Keeping one direction of a positive remainder for an exponential well

(a) A particle in three dimensions has H = −∇² + V with V = −12e^(−r) (ħ²/2m = 1). E₀ is its lowest energy. Compare V with a solvable potential, then improve that bound by the Cauchy–Schwarz inequality.
(b) As in (a), with V = −20e^(−r).
(c) As in (a), with V = −36e^(−r).

Bounds are rounded outwards (lower ones down, upper ones up). Percentages come from the rounded numbers as printed.

(a) The ground state has no node, so work among s states. On u = rψ, with u(0) = 0, H acts as −u″ + Vu. Put z = 1 − e^(−r) ∈ (0, 1), so that z′ = 1 − z and V = 12z − 12.

With the Hulthén potential V₀ = −3/z, H₀ has levels eₙ = −(3 + (n + 1)²)²/(2n + 2)² while (n + 1)² < 3, and a continuum from −3. It has φ = z e^(−r) at energy e₀ = −4 and a gap Δ = 1 above it. The remainder P = V − V₀ is nonnegative,
  z(V − V₀) = 3 − 12z + 12z² = 12(z − 1/2)² ≥ 0
and dropping it gives E₀ ≥ −4.

Keep instead P ≥ |Pφ⟩⟨Pφ|/⟨P⟩ and H₀ ≥ e₀ + Δ(1 − |φ⟩⟨φ|). Their sum exceeds e₀ by at least the lower eigenvalue δ of a 2 × 2 matrix on the span of φ and Pφ, with trace Δ + ⟨P²⟩/⟨P⟩ and determinant Δ⟨P⟩. Averaging over the normalized φ², ⟨zⁿ⁺¹⟩/⟨zⁿ⟩ = (n + 3)/(n + 5), so ⟨1/z²⟩ = 6, ⟨1/z⟩ = 2, ⟨z⟩ = 3/5 and ⟨z²⟩ = 2/5. Then
  ⟨P⟩ = ⟨3/z − 12 + 12z⟩ = 6 − 12 + 36/5 = 6/5
  ⟨P²⟩ = ⟨9/z² − 72/z + 216 − 288z + 144z²⟩ = 54 − 144 + 216 − 864/5 + 288/5 = 54/5
  trace = 1 + (54/5)/(6/5) = 10 and determinant = 6/5
so E₀ ≥ −4 + δ = −4 + 5 − √(5² − 6/5) = 1 − √595/5 > −3.879. From above, φ itself gives E₀ ≤ −4 + 6/5 = −14/5 = −2.8.

Take u = (1 + 7z/2)φ with φ = z e^(−3r/2), so that u′/φ = 1/z + 9/2 − 49z/4. Averaging over the normalized φ², ⟨zⁿ⁺¹⟩/⟨zⁿ⟩ = (n + 3)/(n + 6), so ⟨1/z²⟩ = 10, ⟨1/z⟩ = 5/2, ⟨z⟩ = 1/2, ⟨z²⟩ = 2/7 and ⟨z³⟩ = 5/28. Then
  norm = ⟨1 + 7z + 49z²/4⟩ = 1 + 7/2 + 7/2 = 8
  kinetic = ⟨1/z² + 9/z − 17/4 − 441z/4 + 2401z²/16⟩ = 10 + 45/2 − 17/4 − 441/8 + 343/8 = 16
  potential = ⟨−12 − 72z − 63z² + 147z³⟩ = −12 − 36 − 18 + 105/4 = −159/4
and E₀ ≤ (16 − 159/4)/8 = −95/32 < −2.968.

So −3.879 ≤ E₀ ≤ −2.968, a gap of 31% of the binding energy. Numerically (uncertified) E₀ ≈ −2.9766. On the same scale the lower bounds −4.000 and −3.879 miss it by 34% and 30%, and the upper bounds −2.800 and −2.968 by 5.9% and 0.29%. The projection recovers 12% of what dropping P lost. Temple's inequality can't use this φ and this gap, because ⟨P⟩ ≥ Δ.

(b) Put z = 1 − e^(−r) ∈ (0, 1), so that z′ = 1 − z and V = 20z − 20.

With the Hulthén potential V₀ = −3/z, H₀ has levels eₙ = −(3 + (n + 1)²)²/(2n + 2)² while (n + 1)² < 3, and a continuum from −3. It has φ = z e^(−r) at energy e₀ = −4 and a gap Δ = 1 above it. The remainder P = V − V₀ + 5 is nonnegative,
  z(V − V₀ + 5) = 3 − 15z + 20z² = 20(z − 3/8)² + 3/16 ≥ 0
and dropping it gives E₀ ≥ −4 − 5 = −9.

Averaging over the normalized φ², ⟨zⁿ⁺¹⟩/⟨zⁿ⟩ = (n + 3)/(n + 5), so ⟨1/z²⟩ = 6, ⟨1/z⟩ = 2, ⟨z⟩ = 3/5 and ⟨z²⟩ = 2/5. Then
  ⟨P⟩ = ⟨3/z − 15 + 20z⟩ = 6 − 15 + 12 = 3
  ⟨P²⟩ = ⟨9/z² − 90/z + 345 − 600z + 400z²⟩ = 54 − 180 + 345 − 360 + 160 = 19
  trace = 1 + 19/3 = 22/3 and determinant = 3
so E₀ ≥ −9 + δ = −9 + 11/3 − √((11/3)² − 3) = −16/3 − √94/3 > −8.566. From above, φ itself gives E₀ ≤ −9 + 3 = −6.

Take u = (1 + 4z)φ with φ = z e^(−2r), so that u′/φ = 1/z + 5 − 16z. Averaging over the normalized φ², ⟨zⁿ⁺¹⟩/⟨zⁿ⟩ = (n + 3)/(n + 7), so ⟨1/z²⟩ = 15, ⟨1/z⟩ = 3, ⟨z⟩ = 3/7, ⟨z²⟩ = 3/14 and ⟨z³⟩ = 5/42. Then
  norm = ⟨1 + 8z + 16z²⟩ = 1 + 24/7 + 24/7 = 55/7
  kinetic = ⟨1/z² + 10/z − 7 − 160z + 256z²⟩ = 15 + 30 − 7 − 480/7 + 384/7 = 170/7
  potential = ⟨−20 − 140z − 160z² + 320z³⟩ = −20 − 60 − 240/7 + 800/21 = −1600/21
and E₀ ≤ (170/7 − 1600/21)/(55/7) = −218/33 < −6.606.

So −8.566 ≤ E₀ ≤ −6.606, a gap of 30% of the binding energy. Numerically (uncertified) E₀ ≈ −6.6241. On the same scale the lower bounds −9.000 and −8.566 miss it by 36% and 29%, and the upper bounds −6.000 and −6.606 by 9.4% and 0.27%. The projection recovers 18% of what dropping P lost. Temple's inequality can't use this φ and this gap, because ⟨P⟩ ≥ Δ.

(c) Put z = 1 − e^(−r) ∈ (0, 1), so that z′ = 1 − z and V = 36z − 36.

With the Hulthén potential V₀ = −4/z, H₀ has levels eₙ = −(4 + (n + 1)²)²/(2n + 2)² while (n + 1)² < 4, and a continuum from −4. It has φ = z e^(−3r/2) at energy e₀ = −25/4 and a gap Δ = 9/4 above it. The remainder P = V − V₀ + 12 is nonnegative,
  z(V − V₀ + 12) = 4 − 24z + 36z² = 36(z − 1/3)² ≥ 0
and dropping it gives E₀ ≥ −25/4 − 12 = −73/4.

Averaging over the normalized φ², ⟨zⁿ⁺¹⟩/⟨zⁿ⟩ = (n + 3)/(n + 6), so ⟨1/z²⟩ = 10, ⟨1/z⟩ = 5/2, ⟨z⟩ = 1/2 and ⟨z²⟩ = 2/7. Then
  ⟨P⟩ = ⟨4/z − 24 + 36z⟩ = 10 − 24 + 18 = 4
  ⟨P²⟩ = ⟨16/z² − 192/z + 864 − 1728z + 1296z²⟩ = 160 − 480 + 864 − 864 + 2592/7 = 352/7
  trace = 9/4 + (352/7)/4 = 415/28 and determinant = 9
so E₀ ≥ −73/4 + δ = −73/4 + 415/56 − √((415/56)² − 9) > −17.62. From above, φ itself gives E₀ ≤ −73/4 + 4 = −57/4 = −14.25.

Take u = (1 + 7z)φ with φ = z e^(−3r), so that u′/φ = 1/z + 10 − 35z. Averaging over the normalized φ², ⟨zⁿ⁺¹⟩/⟨zⁿ⟩ = (n + 3)/(n + 9), so ⟨1/z²⟩ = 28, ⟨1/z⟩ = 4, ⟨z⟩ = 1/3, ⟨z²⟩ = 2/15 and ⟨z³⟩ = 2/33. Then
  norm = ⟨1 + 14z + 49z²⟩ = 1 + 14/3 + 98/15 = 61/5
  kinetic = ⟨1/z² + 20/z + 30 − 700z + 1225z²⟩ = 28 + 80 + 30 − 700/3 + 490/3 = 68
  potential = ⟨−36 − 468z − 1260z² + 1764z³⟩ = −36 − 156 − 168 + 1176/11 = −2784/11
and E₀ ≤ (68 − 2784/11)/(61/5) = −10180/671 < −15.17.

So −17.62 ≤ E₀ ≤ −15.17, a gap of 16% of the binding energy. Numerically (uncertified) E₀ ≈ −15.216. On the same scale the lower bounds −18.25 and −17.62 miss it by 20% and 16%, and the upper bounds −14.25 and −15.17 by 6.3% and 0.30%. The projection recovers 21% of what dropping P lost. Temple's inequality can't use this φ and this gap, because ⟨P⟩ ≥ Δ.